The first electron miniband of a nonpolar GaN/AlGaN superlattice with six layers in 12.6 nm

At zero in-plane momentum, an electron's envelope u(z) has H = −(d/dz) p (d/dz) + V, with p = (38.1/m) meV nm² for a relative mass m. These model layers repeat without end:

layer | material | d (nm) | V (meV) | m
1 | Al0.25Ga0.75N | 0.8 | 400 | 0.23
2 | GaN | 3.5 | 0 | 0.2
3 | Al0.25Ga0.75N | 1 | 400 | 0.23
4 | GaN | 3.5 | 0 | 0.2
5 | Al0.25Ga0.75N | 0.8 | 400 | 0.23
6 | GaN | 3 | 0 | 0.2

Enclose miniband 1 for all Bloch vectors, in meV.

All bounds are rounded outwards (lower ones down, upper ones up). Widths, gaps and percentages come from the printed bounds.

A free (Neumann) cut lets u jump, so it can only lower the levels. A hard (Dirichlet) one forces u = 0, and can only raise them. Neither leaves any dependence on the Bloch vector. Cutting all six interfaces leaves boxes with levels V + p(jπ/d)², from j = 0 if free and j = 1 if hard. Here p ≈ 165.7, 190.5, 165.7, 190.5, 165.7, 190.5 and pπ²/d² ≈ 2555, 153.5, 1635, 153.5, 2555, 208.9. Rounded outwards, the free levels start 0, 0 and the hard ones 154, 154.

Cutting through the middles of layers 1, 3 and 5 leaves three wells.

between layers | lowest free levels ≥ | lowest hard levels ≤
1 and 3 | 53.8, 226.4 | 97.7, 391.1
3 and 5 | 53.8, 226.4 | 97.7, 391.1
5 and 1 | 61.0 | 129.2

Sorted, these put miniband 1 in [53.8, 97.7] and miniband 2 above 53.8, which doesn't separate them.

Each level is certified by a count. A layer's solution with end values u and w gives ⟨H − E⟩ = a(u² + w²) − 2buw, where q = √(|E − V|/p), a = pq cot qd and b = pq/sin qd (hyperbolic if E < V). Adding these forms gives an exact Schur complement, a cyclic matrix in which neighbouring interfaces couple by −b (the last by +b if u is antiperiodic). So the levels below E number Σ ⌊qd/π⌋, over layers with E > V, plus that matrix's negative pivots (Wittrick–Williams).

By Floquet theory the bottom of miniband 1 is the first periodic level. At E = 55.7, with p and q unrounded in the later columns:

layer | E − V | q | qd | a | b
1 | −344.3 | 1.4417 | 1.153 | 291.65 | 167.40
2 | 55.7 | 0.5407 | 1.893 | −34.34 | 108.58
3 | −344.3 | 1.4417 | 1.442 | 267.12 | 119.67
4 | 55.7 | 0.5407 | 1.893 | −34.34 | 108.58
5 | −344.3 | 1.4417 | 1.153 | 291.65 | 167.40
6 | 55.7 | 0.5407 | 1.622 | −5.30 | 103.15

From the interface before layer 1, the diagonal is 286.35, 257.31, 232.78, 232.78, 257.31, 286.35 and the corner entry −103.15. These rounded entries have pivots 286, 159, 159, 143, 175, 0.28, of the same signs as the exact ones, so the count is 0 + 0 = 0 and the bottom is above 55.7.

The top of miniband 1 is the first antiperiodic level. At E = 63.5:

layer | E − V | q | qd | a | b
1 | −336.5 | 1.4253 | 1.140 | 289.87 | 168.18
2 | 63.5 | 0.5774 | 2.021 | −53.12 | 122.14
3 | −336.5 | 1.4253 | 1.425 | 265.07 | 120.50
4 | 63.5 | 0.5774 | 2.021 | −53.12 | 122.14
5 | −336.5 | 1.4253 | 1.140 | 289.87 | 168.18
6 | 63.5 | 0.5774 | 1.732 | −17.89 | 111.43

From the interface before layer 1, the diagonal is 271.98, 236.75, 211.95, 211.95, 236.75, 271.98 and the corner entry 111.43. These rounded entries have pivots 272, 133, 99.6, 66.1, 11.2, −1.7, of the same signs as the exact ones, so the count is 0 + 1 = 1 and the top is below 63.5.

Bisecting on the same count gives the levels for each choice of cut:

cut at | bottom ≥ | top ≤ | excess over the last row's width | time
every interface | 0 | 154 | 1879% | –
every barrier | 53.8 | 97.7 | 464% | 0.5 s
middle of layer 1 only | 55.26 | 63.91 | 11% | 0.2 s on average
middle of layer 2 only | 55.66 | 64.68 | 16% | –
middle of layer 3 only | 55.71 | 65.37 | 24% | –
middle of layer 4 only | 55.66 | 64.68 | 16% | –
middle of layer 5 only | 55.26 | 63.91 | 11% | –
middle of layer 6 only | 55.71 | 63.49 | none to these digits | –
no cut | 55.71 | 63.49 | – | 0.2 s

The free cut in layer 1 loses about 0.45 at the bottom. Adding γu² just after it and subtracting γu² just before it changes nothing in the uncut crystal, but makes the bound 55.58 at γ = 10, 55.71 at γ = 21 and 55.19 at γ = 41 meV nm. These γ are chosen from the uncut crystal's edge state, as about half, once and twice its p(du/dz)/u ≈ 20.6 there.

With no cut, the bottom is also at most 55.72 and the top at least 63.48, so the width lies in [7.76, 7.78]. Miniband 2 starts in [65.36, 65.37], so the gap above lies in [1.87, 1.89].